Replacing the long-range repulsion in a C₁₂H₁₂ hydrocarbon with one square by a short-range lower bound

The molecule is C₁₂H₁₂, with the SMILES C=CC=C(C(=C)C=C)C1=CC=C1. Its 12 carbons, numbered in that order, have one π orbital each, and the 12 bonds are 1–2–3–4–5–6, 7–8, 9–10–11–12, 4–9, 5–7 and 9–12. The Hamiltonian is H = −t Σ hᵢⱼ + U Σ nᵢ↑nᵢ↓ + Σ Vᵢⱼ(nᵢ − 1)(nⱼ − 1), where hᵢⱼ = Σσ (c†ᵢσ cⱼσ + h.c.) hops along a bond. Here t = 2.4 eV and U = 11.13 eV. The geometry is idealized as flat, with bonds of 1.4 Å, regular rings, radial bonds from the rings and 120° angles in the chains; 1–2–3–4, 2–3–4–5, 3–4–5–6, 3–4–9–10 and 4–5–7–8 are trans. The last sum has each pair of atoms once. At r Å apart, Vᵢⱼ is the Mataga–Nishimoto form U/(1 + Ur/14.4) rounded to 0.01 eV, which at the shortest distances gives 5.35 eV at 1.40 Å, 4.40 eV at 1.98 Å and 3.87 eV at 2.425 Å.

E₀ is the lowest energy of this finite Pariser–Parr–Pople model with 12 π electrons. How much of the repulsion can a short-range model keep, while staying below it as an operator?

Bounds are rounded outwards (lower ones down, upper ones up), and the uniform repulsion W is rounded down. Errors come from the printed numbers.

Up to one-body terms the repulsion is ½Σᵢⱼ Vᵢⱼnᵢnⱼ, with Vᵢᵢ = U. Some of its rows are:
atom 1: 11.13, 5.35, 3.87, 2.88, 2.34, 1.95, 2.27, 1.87, 2.62, 2.10, 2.13, 2.69
atom 2: 5.35, 11.13, 5.35, 3.87, 2.88, 2.34, 2.62, 2.09, 3.52, 2.64, 2.64, 3.53
atom 3: 3.87, 5.35, 11.13, 5.35, 3.87, 2.88, 3.52, 2.62, 3.87, 2.83, 2.59, 3.28
atom 4: 2.88, 3.87, 5.35, 11.13, 5.35, 3.87, 3.87, 2.88, 5.35, 3.71, 3.08, 3.71
atom 5: 2.34, 2.88, 3.87, 5.35, 11.13, 5.35, 5.35, 3.87, 3.87, 3.28, 2.59, 2.83
atom 6: 1.95, 2.34, 2.88, 3.87, 5.35, 11.13, 3.87, 3.52, 3.52, 3.53, 2.64, 2.64

Put xᵢ = nᵢ − 1, so that Σxᵢ = 0; all eigenvalues below are on such neutral vectors. If V − W is positive semidefinite on them, dropping ½x·(V − W)x can only lower the energy. This is Onsager's argument, and it leaves the repulsion W and a one-body potential. The simpler model's ground state, tried in the full H, also gives an upper bound. A uniform on-site W can be as large as V's least eigenvalue, 4.507 eV, whose charge pattern is (0.04, −0.12, 0.28, −0.56, 0.43, −0.13, −0.22, 0.08, 0.47, −0.22, 0.16, −0.22). With W = 4.5 eV, the dropped term's mean in H's numerical ground state is spread over V's eigenvectors as follows.

eigenvalue v | ⟨x²⟩ along it | ½(v − 4.5)⟨x²⟩
4.507 | 0.5048 | 0.002
4.796 | 0.4327 | 0.064
5.084 | 0.4748 | 0.139
5.508 | 0.4104 | 0.207
6.168 | 0.4025 | 0.336
6.367 | 0.2880 | 0.269
6.511 | 0.2265 | 0.228
7.883 | 0.1656 | 0.280
9.482 | 0.1443 | 0.359
13.479 | 0.0524 | 0.235
15.216 | 0.0322 | 0.173

A small semidefinite program then chooses, for each of three ranges, a W that is positive semidefinite on neutral vectors and makes that mean nearly least, and V − W ⪰ 0 is checked exactly after rounding. The longest-ranged W is not shown. The table has each entry where some W isn't 0.

atom or pair | V | W on-site | W up to one bond
1 | 11.13 | 7.22 | 7.28
2 | 11.13 | 3.89 | 5.85
3 | 11.13 | 5.36 | 6.05
4 | 11.13 | 4.18 | 5.78
5 | 11.13 | 4.01 | 5.87
6 | 11.13 | 5.93 | 6.22
7 | 11.13 | 4.18 | 6.64
8 | 11.13 | 6.33 | 7.81
9 | 11.13 | 4.08 | 5.60
10 | 11.13 | 4.75 | 6.17
11 | 11.13 | 5.21 | 6.94
12 | 11.13 | 4.71 | 6.27
1–2 | 5.35 | 0 | 0.97
2–3 | 5.35 | 0 | 0.66
3–4 | 5.35 | 0 | 0.69
4–5 | 5.35 | 0 | 0.68
4–9 | 5.35 | 0 | 0.65
5–6 | 5.35 | 0 | 0.66
5–7 | 5.35 | 0 | 0.79
7–8 | 5.35 | 0 | 1.64
9–10 | 5.35 | 0 | 0.49
9–12 | 5.35 | 0 | 0.51
10–11 | 5.35 | 0 | 0.96
11–12 | 5.35 | 0 | 1.04

Each interacting model's energy is certified by Barta's inequality in Lieb's cone of spin-reflection-positive states, in about 6.3 s. The best determinant found, which breaks spin symmetry with |n↑ − n↓| up to 0.74, gives −18.433 eV, which is 2.226 eV above the last row's upper bound. Errors are measured from that bound, as shares of this correlation energy.

W | largest eigenvalue of V − W | dropped term's mean in H's state | Σ⟨nᵢ↑nᵢ↓⟩ in the simpler model | E₀ ≥ | E₀ ≤ | lower bound's error
none (Hartree) | 15.22 | 9.343 | degenerate | −33.749 | – | 588%
uniform on-site | 10.72 | 2.292 | 1.87 | −23.264 | −20.278 | 117%
on-site | 10.34 | 1.683 | 1.77 | −22.564 | −20.392 | 86%
up to one bond | 7.03 | 0.692 | 1.65 | −21.402 | −20.602 | 33%
up to two bonds | 5.38 | 0.410 | 1.61 | −21.087 | −20.641 | 19%
all of V | 0.00 | 0.000 | 1.57 | −20.660 | −20.659 | –

Cutting V off in the fluctuations x, while keeping the one-body potential, isn't safe. Taking U alone or U and the bonds' Vᵢⱼ as W leaves least eigenvalues of −6.62 and −8.05 eV in V − W, and gives energies of about −14.412 and −20.605 eV, both above E₀.